A lower bound on the ²P energy of V¹⁸⁺, starting from three moments of the distance between electrons

In V¹⁸⁺, N = 5 electrons move around a fixed nucleus of charge Z = 23. In atomic units their nonrelativistic Hamiltonian is H = Σ h_i + Σ 1/r_ij, with h = −½∇² − Z/r and the second sum over the 10 pairs. We bound E, the lowest energy with total spin S = 1/2, orbital angular momentum L = 1 and even parity, in the continuum and not just in a basis set. H conserves those and the z components of S and L, so we fix them all. States and levels of H always mean those of this sector. Working is shown rounded, but the final bounds have been verified in interval arithmetic from the exact integrals. Bounds on E are rounded outwards, and the windows between them come from the printed numbers. Some other working uses unrounded values, so its last digits may not match, and a number printed as zero may only be small.

Shells and pairs
The levels of h are −Z²/2n², which is −264.5 for the K shell (1s) and −66.125 for the L shell (2s and 2p). Call everything orthogonal to them external, or X. There h ≥ −Z²/18 = −29.4. The lowest occupation of the shells is K²L³, with a one-electron energy of −(11/8)Z² = −727.375. Its only ²P term comes from the configuration 1s² 2s 2p².

The mean of any function of r₁₂ in a pair state is a combination of the direct and exchange radial integrals F^k and G^k of its k-th Legendre component. For Z = 1 these are:
integral | r₁₂ | 1/r₁₂ | 1/r₁₂²
F⁰(1s,1s) | 35/16 | 5/8 | 2/3
F⁰(1s,2s) | 1007/162 | 17/81 | 0.09007
G⁰(1s,2s) | −896/19683 | 16/729 | 512/10935
F⁰(1s,2p) | 2549/486 | 59/243 | 0.08833
G¹(1s,2p) | −896/2187 | 112/2187 | 256/3645
F⁰(2s,2s) | 2167/256 | 77/512 | 4/105
F⁰(2s,2p) | 2001/256 | 83/512 | 17/420
G¹(2s,2p) | −837/256 | 45/512 | 3/56
F⁰(2p,2p) | 1815/256 | 93/512 | 11/210
F²(2p,2p) | −165/256 | 45/512 | 2/21

They scale as 1/Z, Z and Z². Here are the pair states at Z = 23, with the mean number of pairs that the ²P term has in each.
pair | number | integrals | ⟨r₁₂⟩ | ⟨1/r₁₂⟩ | ⟨1/r₁₂²⟩
1s² ¹S | 1 | F⁰ | 0.09511 | 14.38 | 352.7
1s2s ¹S | 1/2 | F⁰ + G⁰ | 0.2683 | 5.332 | 72.41
1s2s ³S | 3/2 | F⁰ − G⁰ | 0.2722 | 4.322 | 22.88
1s2p ¹P° | 1 | F⁰ + (1/3)G¹ | 0.2221 | 5.977 | 59.11
1s2p ³P° | 3 | F⁰ − (1/3)G¹ | 0.2340 | 5.192 | 34.34
2s² ¹S | 0 | F⁰ | 0.3680 | 3.459 | 20.15
2s2p ¹P° | 3/2 | F⁰ + (1/3)G¹ | 0.2925 | 4.402 | 30.86
2s2p ³P° | 1/2 | F⁰ − (1/3)G¹ | 0.3872 | 3.055 | 11.97
2p² ¹S | 0 | F⁰ + (2/5)F² | 0.2970 | 4.986 | 47.86
2p² ³P | 1 | F⁰ − (1/5)F² | 0.3139 | 3.773 | 17.63
2p² ¹D | 0 | F⁰ + (1/25)F² | 0.3071 | 4.259 | 29.72
The pairs 2s² ¹S and 2p² ¹S have the same symmetry. The element between them, −G¹(2s,2p)/√3, is 0.08207 for r₁₂ and −1.167 for 1/r₁₂.

The upper bound
Summed over the pairs, the repulsion is 14.38 + (1/2)·5.332 + (3/2)·4.322 + 5.977 + 3·5.192 + (3/2)·4.402 + (1/2)·3.055 + 3.773 = 57.0, so the hydrogenic state has the energy −670.4. With Z − q in place of Z in its orbitals, it has −(11/8)(Z² − q²) + 2.477(Z − q). That is least at q = 0.901, and gives E ≤ −671.5. Hydrogenic orbitals with the separate charges 22.6 for 1s, 21.5 for 2s and 20.8 for 2p, made orthogonal in order of n, give E ≤ −672.2.

A first lower bound
Bazley's inequality says that 1/r₁₂ ≥ Π(Π r₁₂ Π)⁻¹Π for any projector Π on pair states. For each pair we may choose Π according to where the other electrons are, since that commutes with everything that acts on the pair. Take Π to project on the KK, KL or LL pair states, whichever makes the number of K electrons 2. The resulting Hamiltonian conserves the occupation of the shells. With two K electrons, each pair within the K and L shells keeps a repulsion of 1/⟨r₁₂⟩. The exception is 2s² ¹S with 2p² ¹S, whose 2 × 2 matrix has to be inverted. That gives them 2.896 and 3.588, with −0.8000 between them. All other pairs keep nothing.

In K²L³ the repulsion kept is 10.51 + (1/2)·3.727 + (3/2)·3.673 + 4.502 + 3·4.274 + (3/2)·3.419 + (1/2)·2.582 + 3.186 = 44.8, which gives an energy of −682.6. In K²L²X, the K and L electrons must have spin 0 or 1. Of such terms, 1s² 2s² with 1s² 2p² ¹S keeps the least repulsion, 10.51 + 3.727 + 3·3.673 + 2.896 = 28.2 in 1s² 2s², likewise 31.4 in 1s² 2p², and −0.8 between them. The lower eigenvalue of that matrix is 28.0. In the same way, each other occupation that occurs in the sector has a floor under its energy.
occupation | one-electron energy ≥ | lowest term | repulsion kept | floor
K²L²X | −690.6 | 1s² 2s² with 1s² 2p² ¹S | 28.0 | −662.7
K²LX² | −653.9 | 1s² 2s ²S | 17.9 | −636.0
KL⁴ | −529.0 | – | 0 | −529.0
KL³X | −492.3 | – | 0 | −492.3
KL²X² | −455.5 | – | 0 | −455.5
L⁵ | −330.6 | – | 0 | −330.6
L⁴X | −293.9 | – | 0 | −293.9
L³X² | −257.2 | – | 0 | −257.2
Of the remaining occupations that symmetry doesn't rule out, K²X³ has the lowest floor, −606.7.
Every floor is higher, so E ≥ −682.6.

Spending the spare energy
The other occupations have energy to spare, and we can trade it for more repulsion in the lowest one. Write V = 1/r₁₂, W = Π(Π r₁₂ Π)⁻¹Π and Q = 1 − Π. Bazley's inequality loses Δ = ΠVΠ − W. For any operator Y, expanding (1 − r₁₂Y)†V(1 − r₁₂Y) ≥ 0 gives V ≥ Y + Y† − Y†r₁₂Y. With Y = (1 − τ)W + τVΠ, that is V ≥ ΠVΠ − (1 − τ)²Δ + τ(QVΠ + ΠVQ). The last term takes the pair out of Π, and we remove it by completing a square with any κ > 0:
V ≥ ΠVΠ − (1 − τ)²Δ − τ²σ²/κ − κQ, where σ² = ΠV²Π − (ΠVΠ)².
The best τ is Δκ/(Δκ + σ²), which recovers τΔ. In return, a pair that is outside Π now attracts with strength κ. We use this only where the other electrons' shells are those of K²L³ less a pair in Π, with its own κ and τ for KK, KL and LL pairs, and keep Bazley's inequality elsewhere.

For example, 1s2p ³P° has Δ = 5.192 − 1/0.2340 = 0.918 and σ² = 34.34 − 5.192² = 7.39. For small κ a class of pairs recovers about κΔ²/σ². Q can be divided as well. Let a pair with both electrons external pay κ′ in place of κ. If σ′² is the share of σ² that comes from such states, then σ²/κ becomes (σ² − σ′²)/κ + σ′²/κ′. Finding σ′² takes further exact integrals, beyond the three moments. Summed over the pairs:
pairs | Δ | σ² | σ′² | Δ²/σ²
KK | 3.86 | 146 | 101 | 0.10
KL | 6.00 | 73.8 | 27.3 | 0.49
LL | 2.30 | 21.9 | 12.5 | 0.24

Each other occupation pays for every pair whose removal leaves the same shells as removing a pair from K²L³. Its spare energy, the height of its floor above −682.6, has to cover both that payment and the gain in the bound.
occupation | spare energy | payment
K²L²X | 19.9 | 2κ_KL + 2κ_LL
K²LX² | 46.5 | κ′_LL
KL⁴ | 153.6 | 4κ_KK + 6κ_KL
KL³X | 190.3 | κ_KK + 3κ_KL
KL²X² | 227.0 | κ′_KL
L⁵ | 351.9 | 10κ_KK
L⁴X | 388.7 | 4κ_KK
L³X² | 425.4 | κ′_KK

The occupation with the least to spare for each payment is K²L²X. A unit of its spare energy buys at first 0.49/2 = 0.24 from KL pairs or 0.24/2 = 0.12 from LL pairs, if κ′ = κ. It pays nothing for KK pairs, so only the other occupations limit κ_KK. We optimize the prices in several forms, to two digits, and note which occupation has the least left over.
form | κ_KK | κ_KL | κ_LL | κ′_KK | κ′_KL | κ′_LL | least left over | gain
all equal | 4.3 | 4.3 | 4.3 | 4.3 | 4.3 | 4.3 | K²L²X | 2.7
only KK pairs | 35 | 0 | 0 | 35 | 0 | 0 | L⁵ | 1.9
only KK and KL pairs | 25 | 8 | 0 | 25 | 8 | 0 | K²L²X | 3.9
only KK and LL pairs | 34 | 0 | 8.4 | 34 | 0 | 8.4 | K²L²X | 2.9
κ′ = κ in each class | 28 | 6.1 | 1.8 | 28 | 6.1 | 1.8 | K²L²X | 4.0
all free | 29 | 5.1 | 1.9 | 410 | 220 | 40 | K²L²X | 5.7

The proof
KK pairs: σ²/κ is 44.7/29 + 101/410 = 1.79, so take τ = 0.68 ≈ 3.86/(3.86 + 1.79). The loss is 0.32²·3.86 + 0.68²·1.79 = 1.22.
KL pairs: σ²/κ is 46.5/5.1 + 27.3/220 = 9.24, so take τ = 0.39 ≈ 6.00/(6.00 + 9.24). The loss is 0.61²·6.00 + 0.39²·9.24 = 3.64.
LL pairs: σ²/κ is 9.42/1.9 + 12.5/40 = 5.27, so take τ = 0.30 ≈ 2.30/(2.30 + 5.27). The loss is 0.70²·2.30 + 0.30²·5.27 = 1.60.
So K²L³ keeps a repulsion of 57.0 − 6.5 = 50.5, for an energy of −676.9. After paying, the lowest other floors are −662.7 − 2·5.1 − 2·1.9 = −676.7 for K²L²X, −636.0 − 40 = −676.0 for K²LX² and −529.0 − 4·29 − 6·5.1 = −675.6 for KL⁴.

Result
−676.9 ≤ E ≤ −672.2. The window of 4.7 is 8.2% of the hydrogenic state's repulsion, where Bazley's inequality alone left 10.4.